7 + 3 + 3 unequal charges on the sphere S² with the logarithmic repulsion −ln r

13 classical particles lie on the unit sphere in ℝ³: 7 of kind A with charge q = 1, 3 of kind B with charge q = 3 and 3 of kind C with charge q = 4. A pair at chord distance r has the energy qq′ times −ln r. Enclose the lowest total energy E₀.

Bounds are rounded outwards (lower ones down, upper ones up). Unless stated otherwise, gaps come from the printed bounds.

With t = x·y = 1 − r²/2, two unit charges have f(t) = −½ ln(2 − 2t). The zonal polynomials of S² are P₁ = t, P₂ = (3t² − 1)/2, P₃ = (5t³ − 3t)/2, P₄ = (35t⁴ − 30t² + 3)/8, … By the addition theorem, Σ_ij z_i z_j P_k(t_ij) ≥ 0 for any weights z.

First take z = q. Then any h = Σ c_k P_k ≤ f with c₁, c₂, … ≥ 0 gives E₀ ≥ [784c₀ − 82h(1)]/2, as Σq = 28 and Σq² = 82. That is the Delsarte–Yudin problem for M = 392/41 ≈ 9.561 equal particles. If their low multipoles vanished, a particle's partners would have Σ t^j = M⟨t^j⟩ − 1, with the uniform average ⟨t^j⟩, that is −1, 2.187, −1, 0.9122, −1, … The best h of degree m touches f at the nodes t of their Gauss or Radau rule, with weights w, and proves 41 Σ w f. The table uses the unrounded t and w.
m | t (w) | f(t) | lower bound
1 | −0.117 (8.56) | −0.4018 | −141.1
2 | −1 (2.03), 0.157 (6.54) | −0.6931, −0.2612 | −127.56
3 | −0.676 (3.74), 0.316 (4.82) | −0.6047, −0.1567 | −123.63
4 | −1 (0.38), −0.605 (3.55), 0.331 (4.63) | −0.6931, −0.5830, −0.1458 | −123.44

A single h touches f at the same t for all pairs, whatever their charges. Instead give pairs of the kinds a and b their own h_ab = c_ab + Σ G_k[a, b] P_k ≤ f. If the matrices G_k are positive semidefinite, each multipole term T_k = ½ Σ_ij q_i q_j G_k[a_i, a_j] P_k(t_ij) is nonnegative, and E is a constant plus Σ_pairs qq′(f − h_ab) + Σ T_k. A certificate of degree 3, checked in interval arithmetic, is
h_AA = −0.2459 + 0.6537 P₁ + 0.2628 P₂ + 0.1266 P₃
h_AB = −0.24787 + 0.6165 P₁ + 0.221 P₂ + 0.0758 P₃
h_AC = −0.25249 + 0.5974 P₁ + 0.1993 P₂ + 0.0593 P₃
h_BB = −0.25737 + 0.5816 P₁ + 0.186 P₂ + 0.0457 P₃
h_BC = −0.26399 + 0.5635 P₁ + 0.1677 P₂ + 0.0356 P₃
h_CC = −0.27114 + 0.546 P₁ + 0.1513 P₂ + 0.0279 P₃
The G_k pass an exact positivity test, with determinants 7.9×10⁻¹¹, 3.6×10⁻⁹, 3.8×10⁻⁹. The constant is qq′c_ab for each pair, less ½q² Σ_k G_k[a, a] for each particle:
E₀ ≥ 21 × (−0.2459) + 63 × (−0.24787) + 84 × (−0.25249) + 27 × (−0.25737) + 108 × (−0.26399) + 48 × (−0.27114) − 3.5 × 1.0431 − 13.5 × 0.8133 − 24 × 0.7252 = −122.4987.

Semidefinite programs give the best certificates. The middle columns are the dual optimum's nearest shell with at least 0.05 partners, as t (partners), and are uncertified.
degree | A around A | A around B | A around C | B around B | B around C | C around C | lower bound | seconds
1 | 0.037 (6) | −0.04 (7) | −0.083 (7) | −0.123 (2) | −0.17 (3) | −0.219 (2) | −140.7 | 0.06
2 | 0.381 (5.45) | 0.269 (5.06) | 0.203 (4.85) | 0.141 (2) | 0.067 (2.03) | −0.012 (1.99) | −126.91 | 0.09
3 | 0.621 (4.51) | 0.464 (2.68) | 0.36 (3.61) | 0.287 (1.76) | 0.177 (1.79) | 0.064 (1.56) | −122.49 | 0.1
4 | 0.718 (2.88) | 0.509 (2.87) | 0.384 (3.71) | 0.288 (1.68) | 0.17 (1.62) | 0.052 (1.67) | −121.824 | 0.2
6 | 0.757 (1.66) | 0.53 (3.33) | 0.445 (3.49) | 0.269 (1.26) | 0.174 (1.65) | 0.075 (1.35) | −121.483 | 0.2
10 | 0.755 (1.61) | 0.547 (2.94) | 0.454 (3.49) | 0.296 (1.25) | 0.19 (1.56) | 0.082 (1.21) | −121.3995 | 0.6
18 | 0.756 (1.63) | 0.547 (2.9) | 0.454 (3.5) | 0.295 (1.55) | 0.19 (1.31) | 0.084 (1.43) | −121.3994 | 0.8

The best of 800 numerical descents (point group Cs) has its nearest pairs in these ranges (up to four in a row).
pairs | t (partners) | energy of all such pairs
A around A | 0.78 (1.43), 0.63 (0.29), 0.49 (0.29), 0.32 (0.57) | −4.2963
A around B | 0.57 to 0.46 (3.33), −0.05 (0.67), −0.14 (0.67), −0.53 (0.33) | −17.0854
A around C | 0.47 to 0.4 (3), −0.18 to −0.26 (1.67), −0.61 to −0.64 (2), −0.95 (0.33) | −27.8766
B around B | −0.37 (0.67), −0.45 (1.33) | −14.1099
B around C | 0.25 to 0.21 (2.33), −0.9 (0.67) | −34.2918
C around C | 0.08 (0.67), −0.62 (1.33) | −23.6805
So −121.3994 ≤ E₀ ≤ −121.3405. Relative to the correlation energy (the 53.55 saved over random positions), the gap is 3.9% with a single h of degree 4, and with matrices 36% at degree 1, 10% at 2, 2.1% at 3, 0.90% at 4, 0.27% at 6, 0.11% at 10 and 0.11% at 18.

From unrounded values, the last gap comes from T₇ (18%), f − h on AA pairs (13%), T₃ (11%), f − h on BC pairs (11%) and other terms, each no larger (47% in all). In the degree-18 certificate, the top eigenvectors of G₁, G₂, …, times the charges, weight a C 3.56, 2.74, 1.67, 0.5, −0.56, −1.32 times as much as an A, against the charge ratio 4.